Weighted clusters for the spin-1/2 Heisenberg model in a field on the simple cubic lattice, h = 2

Spins 1/2 sit on the infinite simple cubic lattice. Its 3D cell has one site (A), and A(1,0,0) is A shifted by (1,0,0) cells. Each cell's three bonds are equivalent, with J = 1: A–A(1,0,0), A–A(0,1,0), A–A(0,0,1).
H = Σ J Sᵢ·Sⱼ − h Σ Sᶻᵢ counts each bond once, with h = 2 and ħ = 1. Bound the ground-state energy per site, e.

Bounds are rounded outwards (lower ones down, upper ones up), and a tiny safety margin can shift even round values. Unless stated otherwise, gaps and percentages come from the printed numbers.

Let c be the mean of ⟨S·S⟩ over the bonds and m that of ⟨Sᶻ⟩ over the sites. Then e = 3c − 2m. Let each bond take the field (1/3)|J| from each end. One bond splits by its total Sᶻ, with levels −0.75, 0.25, −1/12, 7/12. Term by term, e ≥ −3 × 0.75 = −2.2500.

Any state bounds e from above. These repeat a unit along the given cell vectors, perhaps with commuting or disjoint gates on top, so that interval arithmetic can evaluate them on the infinite lattice.
optimized unit | repeated by | e ≤
two unentangled spins | (1,1,0) (1,0,1) (0,1,1) | −0.9166
two spins with 6 commuting gates exp(−iθSᶻSᶻ), one a bond, in local axes | (1,1,0) (1,0,1) (0,1,1) | −1.0225
one 16-site cluster | (2,−2,0) (1,1,2) (1,1,−2) | −0.9849
one 16-site cluster joined by four 4-site gates | (2,−2,0) (1,1,2) (1,1,−2) | −1.0143

For Anderson's cluster bound, spread one cell's total couplings, 3 for c and −2 for m, over the matching terms in a cluster, to make an operator W. Averaged over its symmetry copies, ⟨W⟩ = e in the ground state, so e ≥ λ for its lowest eigenvalue λ. The weights can be tuned, and other terms added with weights that cancel over equivalent places, since neither changes that average. These are six of 35 clusters tried with tuned weights, each the best trade-off of bound and simplicity in its size range, except III, picked as a weaker contrast:
I, A with four of its six neighbours: A, A(0,1,0), A(0,−1,0), A(0,0,1), A(0,0,−1)
II, A with its six neighbours: A, A(1,0,0), A(−1,0,0), A(0,1,0), A(0,−1,0), A(0,0,1), A(0,0,−1)
III, a hexagon with two of its 20 neighbours: A, A(1,0,0), A(1,1,0), A(1,1,1), A(0,1,1), A(0,0,1), A(0,1,0), A(1,0,1)
IV, A with its six neighbours and two further sites: A, A(−1,0,0), A(1,0,0), A(−2,0,0), A(2,0,0), A(0,1,0), A(0,−1,0), A(0,0,1), A(0,0,−1)
V, a bond with its ten neighbours: A, A(1,0,0), A(−1,0,0), A(2,0,0), A(0,1,0), A(0,−1,0), A(0,0,1), A(0,0,−1), A(1,1,0), A(1,−1,0), A(1,0,1), A(1,0,−1)
VI, a bond with its ten neighbours and two further sites: A, A(1,0,0), A(−1,0,0), A(2,0,0), A(−2,0,0), A(3,0,0), A(0,1,0), A(0,−1,0), A(0,0,1), A(0,0,−1), A(1,1,0), A(1,−1,0), A(1,0,1), A(1,0,−1)

The table has certified lower bounds on e, with the number of free weights in brackets. The gap is from a row's best bound to the best trial state's energy, relative to that energy's magnitude, 1.0225.
cluster | sites | bonds | equal weights | tuned weights | added pair terms | added three-site terms | gap | seconds
I | 5 | 4 | −1.7251 | −1.2554 (1) | none free | none free | 23% | 0.2
II | 7 | 6 | −1.7143 | −1.1400 (1) | none free | none free | 11% | 1
III | 8 | 12 | −1.2501 | none free | none free | none free | 22% | 0.5
IV | 9 | 8 | −1.5261 | −1.1376 (5) | −1.1250 (15) | −1.1226 (37) | 9.8% | 4
V | 12 | 15 | −1.2974 | −1.1188 (5) | −1.0957 (19) | −1.0908 (70) | 6.7% | 26
VI | 14 | 17 | −1.2690 | −1.1171 (7) | −1.0909 (29) | not run | 6.7% | 21
On V, tuned weights close 65% of the gap from −1.2974, added pair terms 8.4% and added three-site terms 1.8%. The 7 sites of II beat the 8 of III by 0.1101.

Number the sites of V from 1 to 12. Each row's terms share its weight evenly.
for | terms | equal weight | mean in a ground state of that W | tuned weight
c | 1–2 | 0.2 | −0.263 | 0.54
c | 1–3, 2–4 | 0.4 | −0.215 | 0.47
c | 1–5, 1–6, 1–7, 1–8, 2–9, 2–10, 2–11, 2–12 | 1.6 | −0.325 | 1.91
c | 5–9, 6–10, 7–11, 8–12 | 0.8 | −0.382 | 0.08
m | 1, 2 | −1/3 | −0.060 | −1.27
m | 3, 4 | −1/3 | 0.435 | −0.13
m | 5, 6, 7, 8, 9, 10, 11, 12 | −4/3 | 0.156 | −0.6
Equal weights let m be −0.060 on site 1 but 0.435 on the equivalent site 3. Tuning gives these two terms the weights −0.64 and −0.065, and both means become 0.131 in a mixture of the tuned W's lowest states. For total Sᶻ = 0, 1, 2, 3, 4, W's lowest levels are −1.1009, −1.1186, −1.1189, −1.0972, −1.0407, and no other sector goes below the least of them. With these rounded weights, interval Cholesky factorization proves W ≥ −1.1190, so e ≥ −1.1190. The table's −1.1188 comes from a separate certificate, with the weights tuned to seven decimals.

That optimum still tells apart operators that the lattice makes equivalent. Added terms equalize the sets (a), (b) and (c) in turn, each the best of up to four tried, using five of the 14 further free weights.
set | added terms | mean just before its turn | weight
(a) | SˣSˣ + SʸSʸ on 1–9, 1–10, 1–11, 1–12, 2–5, 2–6, 2–7, 2–8 | 0.197 | −1.225
(a) | SˣSˣ + SʸSʸ on 3–5, 3–6, 3–7, 3–8, 4–9, 4–10, 4–11, 4–12 | 0.239 | 0.584
(a) | SˣSˣ + SʸSʸ on 5–7, 5–8, 6–7, 6–8, 9–11, 9–12, 10–11, 10–12 | 0.236 | 0.641
(b) | SˣSˣ + SʸSʸ on 1–4, 2–3 | 0.195 | −0.233
(b) | SˣSˣ + SʸSʸ on 5–6, 7–8, 9–10, 11–12 | 0.248 | 0.233
(c) | Sᶻ₁Sᶻ₉, Sᶻ₁Sᶻ₁₀, Sᶻ₁Sᶻ₁₁, Sᶻ₁Sᶻ₁₂, Sᶻ₂Sᶻ₅, Sᶻ₂Sᶻ₆, Sᶻ₂Sᶻ₇, Sᶻ₂Sᶻ₈ | 0.040 | −0.381
(c) | Sᶻ₃Sᶻ₅, Sᶻ₃Sᶻ₆, Sᶻ₃Sᶻ₇, Sᶻ₃Sᶻ₈, Sᶻ₄Sᶻ₉, Sᶻ₄Sᶻ₁₀, Sᶻ₄Sᶻ₁₁, Sᶻ₄Sᶻ₁₂ | 0.052 | 0.176
(c) | Sᶻ₆Sᶻ₇, Sᶻ₆Sᶻ₈, Sᶻ₅Sᶻ₇, Sᶻ₅Sᶻ₈, Sᶻ₁₀Sᶻ₁₁, Sᶻ₁₀Sᶻ₁₂, Sᶻ₉Sᶻ₁₁, Sᶻ₉Sᶻ₁₂ | 0.051 | 0.205
The seven earlier weights are now 0.49, 0.512, 1.993, 0.005, −1.32, −0.14, −0.54. With this rounding, W ≥ −1.0969, so e ≥ −1.0969, a gain of 0.0221. With unrounded weights, the three steps bring 66.6%, 20.7% and 12.7% of the gain. The table's −1.0957 comes from a separate certificate, with all 19 free weights tuned to seven decimals.

The best lower bound is the table's entry for V with added three-site terms, whose certificate isn't printed. So −1.0908 ≤ e ≤ −1.0225, which is 0.1059 to 0.1742 below the unentangled state's −0.9166. Diagonalizing 16 sites with periods (2,2,0) (2,−1,1) (1,−1,−2) gives an uncertified −1.0770.
uncertified mean | optimum of cluster V | best trial state | difference × coefficient in e
c | −0.2796 | −0.2477 | 0.0957
m | 0.1260 | 0.1398 | −0.0276
The last column adds up to 0.0681, which differs from cluster V's gap of 0.0683 owing to rounding.

Retuning cluster V, without added terms, at other values of h gives these bounds, beside its uncertified means:
h | e ≥ | c | m
0.5 | −1.0042 | −0.33 | 0.02
1 | −1.0252 | −0.32 | 0.06
1.5 | −1.0643 | −0.31 | 0.09
2.5 | −1.1952 | −0.26 | 0.17
3 | −1.2846 | −0.23 | 0.20
4 | −1.5252 | −0.15 | 0.27
Used as a trial state at another h, the original ground state has energy e + (−m)(h − 2), which can't be below that row's bound. Since e ≤ −1.0225, h = 4 gives m ≤ (−1.5252 + 1.0225)/(−2) ≤ 0.252 and h = 0.5 gives m ≥ (−1.0042 + 1.0225)/1.5 ≥ 0.012.